Bounds on the charge gap of s-indacene in the Hubbard model

The molecule is C₁₂H₈, with the SMILES C1=CC2=CC3=CC=CC3=CC2=C1. Its 12 carbons, numbered in that order, have one π orbital each, and the 14 bonds are 1–2–…–12, 1–12, 3–11 and 5–9. The Hamiltonian is H = −t Σ hᵢⱼ + U Σ nᵢ↑nᵢ↓, where hᵢⱼ = Σσ (c†ᵢσ cⱼσ + h.c.) hops along a bond. Here t = 1 and U = 1, so energies are in units of t.

E(N) is the lowest energy of this finite lattice model with N π electrons and any spin. We bound Δ = E(13) + E(11) − 2E(12), the model's ionization energy less its electron affinity.

Bounds are rounded outwards (lower ones down, upper ones up). Differences and percentages come from the printed numbers.

The Hückel levels are −2.4383, −2, −1.3028, −1.1386, −0.6180 (twice), 0, 0.8202, 1.6180 (twice), 1.7566 and 2.3028, so 12 free electrons close a shell below a gap of 0.6180.

energy | N = 11 | N = 12 | N = 13 | second difference
free electrons | −15.6134 | −16.2314 | −16.2314 | 0.6180
least interaction energy | 0 | 0 | 1 | 1
best determinant found (upper bounds) | −13.125 | −13.196 | −12.750 | 0.517
Lanczos vector (upper bounds) | −13.309 | −13.384 | −12.921 | 0.538

The Lanczos vectors have spins 1/2, 0 and 1/2. To prove Δ > 0, lower bounds on E(11) and E(13) must add up to more than 2×(−13.384) = −26.768. For each N we minimize ⟨H⟩ over moments for which ⟨A†B⟩ is a positive semidefinite matrix and ⟨A†(Σnᵢ − N)⟩ = 0, averaging over the four permutations of the atoms that preserve H, and verify the dual solution in interval arithmetic. For N = 11 and 13 every multiplet has a member with total Sᶻ = ½, so that is fixed too. Rung 0 draws A and B from 1, cᵢσ, nᵢ, nᵢ↑nᵢ↓, cᵢ↑cᵢ↓ and the spins Sᵢ, and each later rung adds a family, all together with adjoints, spin-rotated images and i ↔ j.

rung | added | most moments | seconds | E(11) ≥ | E(12) ≥ | E(13) ≥ | Δ ≥ | Δ ≤
0 | – | 261 | 0.4 | −15.614 | −16.070 | −15.223 | −4.069 | 5.910
1 | nᵢ↓cᵢ↑ on the 12 atoms | 371 | 0.6 | −13.660 | −13.651 | −13.102 | 0.006 | 1.072
2 | Sᶻᵢcⱼ↑ + S⁻ᵢcⱼ↓ on the 14 bonds | 859 | 3.1 | −13.487 | −13.514 | −13.013 | 0.268 | 0.798
3 | Sᶻᵢcₖ↑ + S⁻ᵢcₖ↓ on the 20 pairs i, k two bonds apart | 2157 | 28 | −13.419 | −13.440 | −12.970 | 0.379 | 0.650
4 | c†ⱼ↓cᵢ↑cᵢ↓ on the 14 bonds | 3330 | 71 | −13.413 | −13.438 | −12.967 | 0.388 | 0.646
5 | c†ᵢσ cⱼσ′ and cᵢσ cⱼσ′ on the 14 bonds | 3943 | 109 | −13.405 | −13.435 | −12.960 | 0.403 | 0.640

Rung 1 is the first to prove Δ > 0. By the last, 12 electrons are favoured over both 11 and 13 for every chemical potential between −13.384 + 13.405 = 0.021 and −12.960 + 13.384 = 0.424. The last brackets on the three energies are 0.096, 0.051 and 0.039 wide, which makes that on Δ 0.237 wide, or 44% of the trial states' |Δ|.

Rung 3 gives these bounds when it is told less about the sector.

rung 3 with | E(11) ≥ | E(12) ≥ | E(13) ≥ | Δ ≥ | Δ ≤
no condition on Sᶻ | −13.459 | −13.440 | −13.014 | 0.295 | 0.650
only ⟨Σnᵢ⟩ = N | −13.459 | −13.440 | −13.014 | 0.295 | 0.650

These are some of the last rung's uncertified moments, with the symmetry-averaged trial states' in brackets.

moment | N = 11 | N = 12 | N = 13
⟨n₁⟩ | 0.938 (0.915) | 1.072 (1.079) | 1.103 (1.105)
⟨n₂⟩ | 0.907 (0.927) | 0.967 (0.963) | 1.111 (1.112)
⟨n₃⟩ | 0.961 (0.957) | 1.073 (1.079) | 1.098 (1.100)
⟨n₄⟩ | 0.828 (0.816) | 0.847 (0.836) | 0.977 (0.973)
Σ⟨nᵢ↑nᵢ↓⟩ | 1.952 (2.110) | 2.548 (2.649) | 3.057 (3.128)

For other values of U rung 3 gives:

U | E(11) | E(12) | E(13) | Δ ≥ | trial Δ | Δ ≤
2 | [−11.700, −11.392] | [−11.147, −10.940] | [−10.133, −9.975] | 0.047 | 0.513 | 0.927
4 | [−9.338, −8.646] | [−7.899, −7.382] | [−5.552, −5.124] | −0.126 | 0.994 | 2.028
8 | [−6.973, −5.980] | [−4.636, −4.173] | [1.010, 1.720] | 2.383 | 4.086 | 5.012
16 | [−5.221, −4.246] | [−2.409, −2.171] | [10.839, 11.589] | 9.960 | 11.685 | 12.161